Necessary and sufficient conditions for the finite-range well 1/r + 6r² to bind

In the continuum in three dimensions, H = −∇² − g v(r) (ħ = 1, mass ½), with v(r) = 1/r + 6r² for r < 1 and v = 0 beyond. For angular momenta ℓ = 0, 1, 2, 3, 5, 7 and 12, bound the coupling at which the first bound state appears.

Bounds and their coefficients are rounded outwards (lower bounds down, sufficient couplings up). The table of lower bounds and the errors come from the printed numbers.

With t = ln r and λ = ℓ + ½, a sector binds exactly when some w(t), which stands for √r times the radial function, has ∫(w′² + λ²w²) dt < g∫q w² dt, where q = r²v. Hölder's inequality and the sharp Sobolev inequality on the line then require g^p I(p) ≥ C(2λ)^(2p−1), with I(p) = ∫q^p dt and C = p^p Γ(p)²/((p − 1)^(p−1) Γ(2p)) (Glaser–Martin–Grosse–Thirring). p = 1 is Bargmann's condition.

I(1) = ∫₀¹ [1 + 6r³] dr = 1 + 3/2 = 5/2 = 2.5, so g ≥ 4λ/5
I(5/4) ≈ 3.02261, so g ≥ 1.0642λ^(6/5)
I(3/2) ≈ 3.91434, so g ≥ 1.0281λ^(4/3)
I(2) = ∫₀¹ [r + 12r⁴ + 36r⁷] dr = 1/2 + 12/5 + 9/2 = 37/5 = 7.4, so g ≥ 0.84895λ^(3/2)
I(3) = ∫₀¹ [r² + 18r⁵ + 108r⁸ + 216r¹¹] dr = 1/3 + 3 + 12 + 18 = 100/3 ≈ 33.3333, so g ≥ 3λ^(5/3)/5
I(4) = ∫₀¹ [r³ + 24r⁶ + 216r⁹ + 864r¹² + 1296r¹⁵] dr = 1/4 + 24/7 + 108/5 + 864/13 + 81 = 314387/1820 ≈ 172.740, so g ≥ 0.47330λ^(7/4)
I(6) = ∫₀¹ [r⁵ + 36r⁸ + 540r¹¹ + 4320r¹⁴ + 19440r¹⁷ + 46656r²⁰ + 46656r²³] dr = 1/6 + 4 + 45 + 288 + 1080 + 15552/7 + 1944 = 234481/42 ≈ 5582.88, so g ≥ 0.35423λ^(11/6)
p → ∞ is Hardy's bound. q peaks at r = 1, and q ≤ 7 gives g ≥ λ²/7.

The resulting lower bounds on g are:
ℓ | p = 1 | 5/4 | 3/2 | 2 | 3 | 4 | 6 | ∞
0 | 0.400 | 0.463 | 0.408 | 0.300 | 0.188 | 0.140 | 0.0994 | 0.0357
1 | 1.20 | 1.73 | 1.76 | 1.55 | 1.17 | 0.962 | 0.744 | 0.321
2 | 2.00 | 3.19 | 3.48 | 3.35 | 2.76 | 2.35 | 1.90 | 0.892
3 | 2.80 | 4.78 | 5.46 | 5.55 | 4.84 | 4.23 | 3.52 | 1.75
5 | 4.40 | 8.23 | 9.98 | 10.9 | 10.2 | 9.34 | 8.06 | 4.32
7 | 6.00 | 11.9 | 15.0 | 17.4 | 17.2 | 16.0 | 14.2 | 8.03
12 | 10.0 | 22.0 | 29.8 | 37.5 | 40.3 | 39.3 | 36.3 | 22.3

Any trial w gives a sufficient coupling, the left side's integral over the right's. Calogero's has a kink at r = R, and the Sobolev optimizers are smooth.
ℓ = 0: √min(r/R, R/r) with R = 0.81 gives 1/1.8513, or 0.541. √sech(ln(r/0.7)) gives (3π/8)/2.22864, or 0.529.
ℓ = 1: min(r/R, R/r)^(3/2) with R = 0.86 gives 3/1.3301, or 2.26. √sech(3 ln(r/0.8)) gives (9π/8)/1.77068, or 1.997.
ℓ = 2: min(r/R, R/r)^(5/2) with R = 0.87 gives 5/1.0667, or 4.69. √sech(5 ln(r/0.84)) gives (15π/8)/1.48393, or 3.970.
ℓ = 3: min(r/R, R/r)^(7/2) with R = 0.89 gives 7/0.89831, or 7.80. sech(7 ln(r/0.84)/2) gives (28/3)/1.45663, or 6.41.
ℓ = 5: min(r/R, R/r)^(11/2) with R = 0.91 gives 11/0.68974, or 16.0. sech(11 ln(r/0.87)/2) gives (44/3)/1.18155, or 12.42.
ℓ = 7: min(r/R, R/r)^(15/2) with R = 0.92 gives 15/0.56359, or 26.7. sech(15 ln(r/0.89)/2) gives 20/0.996296, or 20.08.
ℓ = 12: min(r/R, R/r)^(25/2) with R = 0.94 gives 25/0.39022, or 64.1. sech²(25 ln(r/0.9)/4) gives 40/0.881789, or 45.37.

A validated node count gives the true thresholds, and relative errors are measured from the middle of its interval. The table has them for the better upper bound and for the best finite p above. Its last columns share out the latter's loss, unless that is negligible, between the two inequalities, in the true state (uncertified).
ℓ | between | upper bound's error | p | its error | Hölder's share | Sobolev's
0 | 0.5052 and 0.5053 | 4.7% | 5/4 | 8.4% | 90% | 10%
1 | 1.9672 and 1.9673 | 1.5% | 3/2 | 11% | 90% | 10%
2 | 3.9069 and 3.9070 | 1.6% | 3/2 | 11% | 89% | 11%
3 | 6.274 and 6.275 | 2.2% | 2 | 12% | 88% | 12%
5 | 12.204 and 12.205 | 1.8% | 2 | 11% | 88% | 12%
7 | 19.646 and 19.647 | 2.2% | 2 | 11% | 85% | 15%
12 | 44.513 and 44.514 | 1.9% | 3 | 9.5% | 86% | 14%